A spin glass with unequal bonds on the triangular lattice, repeating every 12 sites

The infinite triangular lattice consists of the integer points (x, y), with metric R² = x² + xy + y². Spins σ = ±1 have H = −Σ J σσ′, with bonds on the pairs at R² = 1. The couplings have periods (4,0) and (0,3). Counting x from 0 along each row, the rows y = 0 to 2 of a cell are abcd, efgh, ijkl. Two letters name a bond, which may cross into the next cell. Unless listed, J = 1.

Sample 1: J = −1 on ab, ah, ai, aj, bj, ck, dg, dh, di, dl, el, gh, ij, il; J = −2 on bk, fg, jk; J = 2 on cd, cg, gj; J = −3 on ae, bc; J = 3 on be, fi.
Sample 2: J = −1 on bf, cf, cg, ck, di, gk, hl; J = −2 on bc, cd, dh, ei; J = 2 on ae, hk, jk; J = −3 on ad, be, gj, il; J = 3 on ah, cl, el, fg, fj.
Sample 3: J = −1 on ah, hl, kl; J = −2 on dl; J = 2 on cd, cg, ef, il, jk; J = −3 on bj, dh; J = 3 on ab, bk, cf, cl, eh, fg.
Sample 4: J = −1 on ah, ai, bj, cl; J = 2 on ae, be, cg, ef, ei, fg; J = −3 on ad, gj, ij, jk, kl; J = 3 on ab, cf, ck, dg, di, fi.

Bound each sample's ground-state energy per cell, E₀, over all configurations of the infinite lattice.

Per cell, E = −S + 2W, where S is the sum of the strengths |J|, and W is that sum over the broken (positive) terms. A loop with a negative product of J is frustrated: it must break a bond. If such loops are weighted so that those through each term add to at most its strength, their total weight is at most W. Those tried here repeat no letter, and loops must close in the infinite lattice.

Sample 1 has S = 50. Its shortest candidates have 3 terms (abj, aij, bcf, bck, bjk, cdg, cdl, cfg, ckl, dgh, dil, ehl, fgj, fij, ghk, gjk), and the best weights give W ≥ 9. Breaking ai, bj, cf, ck, dg, dl, eh, fj, gk in every cell would pay for these, but gives aelh no break. Allowing up to 4, 5 terms (28, 74 candidates) gives 19/2, 10.
The certificate puts weight 1 on aij, bjk, bck, cfg, cdl, cdg, fgj, gjk, ehkl, aeilh. So E₀ ≥ −50 + 2·10 = −30.
Setting σ = −1 only on b, e, f, h, i, j breaks bj, cf, ck, dg, dl, gj, hk, hl, ij, so W = 10 and E₀ = −30. The shortest loops proved 90% of W. A ground state can break terms with spare strength only at zero density, and here these are ab, ad, ae, bc, be, bf, dh, di, ef, fi, gh.

Sample 2 has S = 61. Its shortest candidates have 3 terms (abe, bcf, cdl, ckl, dgh, efi, ehl, fgj, ghk, hkl), and the best weights give W ≥ 10. Breaking ab, bf, dl, ef, eh, fg, gh, kl in every cell would pay for these, but gives aebj no break. Allowing up to 4, 5, 6 terms (30, 70, 160 candidates) gives 12, 25/2, 13.
The certificate puts weight 2 on fgj; 1 on abe, bcf, ckl, cdl, dgh, efi, ehl, aebj, cdil, fgkj, bcgjie. So E₀ ≥ −61 + 2·13 = −35.
Setting σ = +1 only on c, d, e, g, l breaks ae, bf, cd, cg, ef, eh, fg, gh, kl, so W = 13 and E₀ = −35. The shortest loops proved 77% of W. Strength is spare on ad, ah, ai, bk, dh, el, hk, il, jk.

Sample 3 has S = 58. Its shortest candidates have 3 terms (abj, aeh, bjk, cdl, ckl, dgh, dil, ehl), and the best weights give W ≥ 9. Breaking ae, aj, ck, dg, dl, el, jk in every cell would pay for these, but gives abji no break. Allowing up to 4 terms (24 candidates) gives 11.
The certificate puts weight 2 on bjk; 1 on abj, ckl, cdl, dil, ehl, abeh, adhe, cdhg, dgkh. So E₀ ≥ −58 + 2·11 = −36.
Setting σ = +1 on the whole cell breaks ah, bj, dh, dl, hl, kl, so W = 11 and E₀ = −36. The shortest loops proved 82% of W. Strength is spare on ab, ai, bc, bf, bk, cf, cg, cl, ef, ei, fg, fi, fj, gj, ij, il.

Sample 4 has S = 64. Its shortest candidates have 3 terms (abj, aeh, cdl, fgj, fij, hkl), and the best weights give W ≥ 5. Breaking ah, aj, cd, fj, hk in every cell would pay for these, but gives abji no break. Allowing up to 4, 5, 6 terms (22, 60, 164 candidates) gives 13/2, 17/2, 9.
The certificate puts weight 1 on aeh, abj, fgj, hkl, cgdlk, cdilk, abkjid, abckji, cgdiel. So E₀ ≥ −64 + 2·9 = −46.
Setting σ = +1 only on j, l, and reversing all spins with each step of (4,0), breaks ai, aj, di, dl, eh, fj, hl, so W = 9 and E₀ = −46. The shortest loops proved 56% of W. Strength is spare on ad, ae, be, bf, cf, dg, dh, ef, ei, fg, fi, gh, gj, gk, ij, jk.

All this took 3 s.